Local-energy lower bounds in the M = 0⁺ sector of a two-dimensional trion X⁻ with masses 2 : 1 : 8

Particles 1 and 2 are electrons from different bands, with masses 2 and 1, and 3 is a hole of mass 8. They move in a continuous plane with parabolic bands and 1/r potentials. With ħ = e²/ε = 1,
H = p₁²/4 + p₂²/2 + p₃²/16 − 1/r₁ − 1/r₂ + 1/r₁₂,
where r₁ and r₂ are measured from particle 3 and p₃ = −p₁ − p₂.
The M = 0⁺ sector has angular momentum 0 and even parity under reflection. Its continuum starts at E∞ = −3.2, the 1s energy of the exciton (1, 3), whose reduced mass is 1.6. Bound the bottom E₁ of its spectrum from below without knowing any higher level, with gaps relative to |E∞|.

Bounds and the final range are rounded outwards (lower ends down, upper ends up). Gaps come from the printed numbers.

Barta's inequality. Take φ = exp(−S), which needn't be normalizable. Writing ψ = φf gives ⟨H⟩ = ∫ |φ|² Σᵢ|∇ᵢf|²/(2mᵢ) + ⟨Hφ/φ⟩, so E₁ is at least the infimum of the local energy Hφ/φ = V + Σᵢ(ΔᵢS − |∇ᵢS|²)/(2mᵢ). The poles of the potential V cancel if S's slope in each distance is exactly that pair's reduced mass times its attraction, divided by ½ (in a plane), here 1.6 × 1/0.5, (8/9) × 1/0.5 and −(2/3) × 1/0.5. That gives S₀ = 3.2r₁ + (16/9)r₂ − (4/3)r₁₂ and, with θᵢ the angle at particle i,
Hφ/φ = −284/45 + (32/15) cos θ₁ + (64/27) cos θ₂ − (32/45) cos θ₃.
This is least on a straight line, since a stationary triangle would need all three cosines' coefficients to share a strict sign. With particle 1, 2 or 3 in the middle it is −916/135, −196/27 or −148/135, so E₁ ≥ −196/27. Dropping the repulsion and p₃² gives −6, which is better. From above, 126 Hylleraas terms give E₁ ≤ −3.2023.

Cubic corrections. Take S = S₀ + P/(ℓ² + r₁² + r₂²) with ℓ = 1, where the cubic P leaves those slopes unchanged wherever two particles meet. Hφ/φ is concave in P, so the best P solves a convex problem. Its terms were dropped one at a time, always the one least missed on a sample of triangles. The table admits them in the reverse order, and gives the best bound so far:
term added | E₁ ≥ | gap/|E∞|
r₁₂² | −196/27 | 1.3
r₂(r₁² − r₁₂²) | −196/27 | 1.3
r₁³ | −6.76 | 1.1
r₂³ | −5.49 | 0.71
r₁(r₂² − r₁₂²) | −4.8 | 0.50
r₁₂³ | −4.69 | 0.46
[r₁r₂(r₁ + r₂ − r₁₂) + r₁₂(r₁² + r₂²)/2] | −4.43 | 0.38
r₂² | −4.38 | 0.37
r₁² | −4.34 | 0.36
r₁₂(r₁² − r₂²) | −4.34 | 0.36
With all the terms, ℓ = 0.08 gives −5.49, ℓ = 0.2 gives −5.02, ℓ = 0.5 gives −4.54 and ℓ = 3 gives −5.08.

Certificates. Clearing denominators turns Hφ/φ − E into a polynomial of degree 11, and its Bernstein coefficients are checked to be nonnegative on boxes of size and shape that cover all triangles, however large. With P's coefficients rounded, which can cost a little,
P = 0.88r₁₂² − 1.8r₁³ − r₂³ − 0.88r₂(r₁² − r₁₂²) proves E₁ ≥ −5.5;
P = r₁₂² − 0.85r₁³ − 0.79r₂³ − 0.24r₁(r₂² − r₁₂²) − 0.31r₂(r₁² − r₁₂²) proves E₁ ≥ −4.89;
P = 0.238r₂² + 0.929r₁₂² − 1.66r₁³ − 1.55r₂³ − 0.858r₁₂³ − 1.23r₁(r₂² − r₁₂²) − 1.31r₂(r₁² − r₁₂²) + 1.54[r₁r₂(r₁ + r₂ − r₁₂) + r₁₂(r₁² + r₂²)/2] proves E₁ ≥ −4.39. On a few triangles, the local energy of S₀ compares as follows with that for the last P, whose three parts use the unrounded slopes:
r₁, r₂, r₁₂ | Hφ/φ for S₀ | S's three slopes | V | terms linear in S | quadratic term | Hφ/φ
0.3, 0.6, 0.6 | −3.9 | 3.04, 1.22, −0.200 | −3.3 | 3.4 | −3.6 | −3.5
0.3, 1.5, 1.2 | −6.8 | 3.20, 0.165, 0.234 | −3.167 | 3.343 | −2.988 | −2.812
0.3, 1.5, 1.8 | −1.1 | 3.37, 0.392, 0.0187 | −3.44 | 3.29 | −3.51 | −3.66
0.6, 0.3, 0.3 | −7.3 | 2.30, 1.75, −0.593 | −1.67 | 3.45 | −4.50 | −2.72
0.6, 0.9, 1.2 | −2.6 | 2.75, 0.934, 0.138 | −1.944 | 0.756 | −3.032 | −4.220
0.6, 3, 3 | −3.8 | 3.35, 0.0677, 0.100 | −1.7 | 1.6 | −3.5 | −3.6
1.2, 1.5, 0.3 | −6.8 | 2.63, 0.859, −0.809 | 1.8 | −0.6 | −3.7 | −2.5
1.5, 0.6, 1.2 | −5.5 | 1.42, 1.84, 0.179 | −1.5 | 1.9 | −2.8 | −2.4

What holds the cubic bound down at ℓ = 1. The dual optimum (uncertified) is a distribution over the triangles where Hφ/φ is least. Each row merges nearby triangles and shows the heaviest:
weight | r₁, r₂, r₁₂
44% | 0.55, 0.82, 1.26
18% | 0.208, 0.208, ≈ 0 (flat)
14% | ≈ 0, 0.612, 0.612 (flat)
12% | infinitely large, as 1.00 : 1.00 : ≈ 0 (flat)
7% | infinitely large, as 1.00 : ≈ 0 : 1.00 (flat)
3% | 0.544, ≈ 0, 0.544 (flat)
2% | all others

Higher degrees. Take S = S₀ + P/(ℓ² + r₁² + r₂²)ⁿ, with P of degree 2n + 1 and ℓ from a coarse scan:
n | coefficients | ℓ | E₁ ≥ | gap/|E∞| | seconds
1 | 10 | 1 | −4.34 | 0.36 | 0.7
2 | 40 | 0.7 | −3.337 | 0.042 | 3
3 | 98 | 0.5 | −3.2278 | 0.0080 | 20
So −3.2278 ≤ E₁ ≤ −3.2023. The binding energy lies between 0.0023 and 0.0278.